Closed walks for free fermions on a graph of six sites and eleven bonds

Each site has one fermion mode, and the number of particles is free. Enclose the lowest eigenvalue E₀ of
  (a) H = (−2c₁†c₂ − 2c₁†c₃ − c₁†c₄ − c₂†c₄ − 2c₂†c₅ − c₃†c₄ − c₃†c₅ − 2c₃†c₆ − c₄†c₅ − c₄†c₆ − 2c₅†c₆ + h.c.)
  (b) H = (−c₁†c₂ + c₁†c₃ − c₁†c₄ − c₂†c₄ + c₂†c₅ − c₃†c₄ − c₃†c₅ + c₃†c₆ − c₄†c₅ + c₄†c₆ + c₅†c₆ + h.c.) + c₁†c₁ + c₂†c₂ − c₃†c₃ − c₄†c₄ − c₅†c₅ + c₆†c₆
  (c) H = (−2c₁†c₂ − c₁†c₃ − 3c₁†c₄ − 3c₂†c₄ − c₂†c₅ − c₃†c₄ − 3c₃†c₅ − 3c₃†c₆ − c₄†c₅ − 2c₄†c₆ − 3c₅†c₆ + h.c.) + 2c₁†c₁ + 2c₂†c₂ + c₃†c₃ + 2c₄†c₄ + c₅†c₅

Bounds, including intermediate ones, are rounded outwards (lower ones down, upper ones up). Percentages come from the rounded numbers as printed.

(a) Let T be the one-particle matrix. Filling its negative levels gives E₀ = (tr T − S)/2, with S = tr |T|. S is bounded through the traces of powers of T, which are sums over closed walks. Here tr T = 0. Applied to each site's unit vector, T, T² and T³ give
  site 1 (and 2, in another order): (0, −2, −2, −1, 0, 0), (9, 1, 1, 4, 7, 5), (−8, −36, −39, −23, −17, −20)
  site 3 (and 5): (−2, 0, 0, −1, −1, −2), (1, 7, 10, 5, 5, 3), (−39, −17, −18, −26, −35, −35)
  site 4: (−1, −1, −1, 0, −1, −1), (4, 4, 5, 5, 5, 4), (−23, −23, −26, −22, −26, −25)
  site 6: (0, 0, −2, −1, −2, 0), (5, 5, 3, 4, 3, 9), (−20, −20, −35, −25, −35, −16)
Their squared norms add up to tr T² = 2·9 + 2·10 + 5 + 9 = 52, tr T⁴ = 2·173 + 2·209 + 123 + 165 = 1052 and tr T⁶ = 2·4099 + 2·5260 + 3519 + 4131 = 26368. By Hölder's inequality, √((tr T²)³/tr T⁴) ≤ S ≤ √(n tr T²) for n sites. That is √(52³/1052) ≤ S ≤ √(6·52), or 11.5610 ≤ S ≤ 17.6636.

By the rows' sums of absolute values, every level has a size x between 0 and 6. Sum over the levels a polynomial that is nonnegative there, and whose only odd power is x:
  (x − 2)²(6 − x)(x + 10) = −x⁴ + 72x² − 256x + 240, so S ≤ (−1052 + 72·52 + 240·6)/256 = 1033/64 ≤ 16.1407
  (x² − 7x + 9)²(x² + 14x + 58) = x⁶ − 71x⁴ + 2203x² − 6174x + 4698, so S ≤ (26368 − 71·1052 + 2203·52 + 4698·6)/6174 ≤ 15.2932
  x(x − 4)²(6 − x)(7x² + 98x + 400) = −7x⁶ + 524x⁴ − 16192x² + 38400x, so S ≥ (7·26368 − 524·1052 + 16192·52)/38400 ≥ 12.3779
Finally, E₀ = −S/2.

Hence −7.6466 ≤ E₀ ≤ −6.1889, a gap of 24% of the upper bound's depth below the spectrum's mean (at 0). Numerically (uncertified) E₀ ≈ −7.2445, so the upper bound has 72% of the slack.

(b) Here tr T = 0. Applied to each site's unit vector, T, T² and T³ give
  site 1 (and 2): (1, −1, 1, −1, 0, 0), (4, −1, 1, 0, −1, 0), (6, −6, 4, −3, −1, 0)
  site 3 (and 5): (1, 0, −1, −1, −1, 1), (1, −1, 5, 3, 4, −2), (4, −1, −13, −14, −15, 10)
  site 4: (−1, −1, −1, −1, −1, 1), (0, 0, 3, 6, 3, −2), (−3, −3, −14, −14, −14, 10)
  site 6: (0, 0, 1, 1, 1, 1), (0, 0, −2, −2, −2, 4), (0, 0, 10, 10, 10, −2)
So tr T² = 2·4 + 2·5 + 6 + 4 = 28, tr T⁴ = 2·19 + 2·56 + 58 + 28 = 236 and tr T⁶ = 2·98 + 2·707 + 706 + 304 = 2620. By Hölder's inequality, √(28³/236) ≤ S ≤ √(6·28), or 9.6445 ≤ S ≤ 12.9615.

Now x ≤ 6:
  (x − 2)²(6 − x)(x + 10) = −x⁴ + 72x² − 256x + 240, so S ≤ (−236 + 72·28 + 240·6)/256 = 805/64 ≤ 12.5782
  (x² − 5x + 5)²(x² + 10x + 30) = x⁶ − 35x⁴ + 575x² − 1250x + 750, so S ≤ (2620 − 35·236 + 575·28 + 750·6)/1250 = 11.968
  x(x − 3)²(6 − x)(2x² + 24x + 81) = −2x⁶ + 117x⁴ − 2349x² + 4374x, so S ≥ (2·2620 − 117·236 + 2349·28)/4374 ≥ 9.9222
Finally, E₀ = −S/2.

Hence −5.984 ≤ E₀ ≤ −4.9611, a gap of 21% of the upper bound's depth below the spectrum's mean (at 0). Numerically E₀ ≈ −5.7920, so the upper bound has 81% of the slack.

(c) Here tr T = 8. Applied to each site's unit vector, T, T² and T³ give
  site 1 (and 2): (2, −2, −1, −3, 0, 0), (18, 1, 0, −5, 8, 9), (49, −27, −64, −93, −15, −14)
  site 3 (and 5): (−1, 0, 1, −1, −3, −3), (0, 8, 21, 9, 4, 8), (−64, −15, −24, −47, −100, −93)
  site 4: (−3, −3, −1, 2, −1, −2), (−5, −5, 9, 28, 9, 2), (−93, −93, −47, 64, −47, −110)
  site 6: (0, 0, −3, −2, −3, 0), (9, 9, 8, 2, 8, 22), (−14, −14, −93, −110, −93, −52)
So tr T² = 2·18 + 2·21 + 28 + 22 = 128, tr T⁴ = 2·495 + 2·666 + 1000 + 778 = 4100 and tr T⁶ = 2·16296 + 2·25755 + 37912 + 32494 = 154508. By Hölder's inequality, √(128³/4100) ≤ S ≤ √(6·128), or 22.6163 ≤ S ≤ 27.7129.

Now x ≤ 12:
  (2x − 9)²(12 − x)(x + 21) = −4x⁴ + 1251x² − 9801x + 20412, so S ≤ (−4·4100 + 1251·128 + 20412·6)/9801 = 2200/81 ≤ 27.1605
  (x² − 9x + 18)²(x² + 18x + 99) = x⁶ − 108x⁴ + 6075x² − 26244x + 32076, so S ≤ (154508 − 108·4100 + 6075·128 + 32076·6)/26244 ≤ 25.9779
Finally, E₀ = (8 − S)/2.

Hence −8.9890 ≤ E₀ ≤ −7.3081, a gap of 15% of the upper bound's depth below the spectrum's mean (at 4). Numerically E₀ ≈ −8.8982, so the upper bound has 95% of the slack.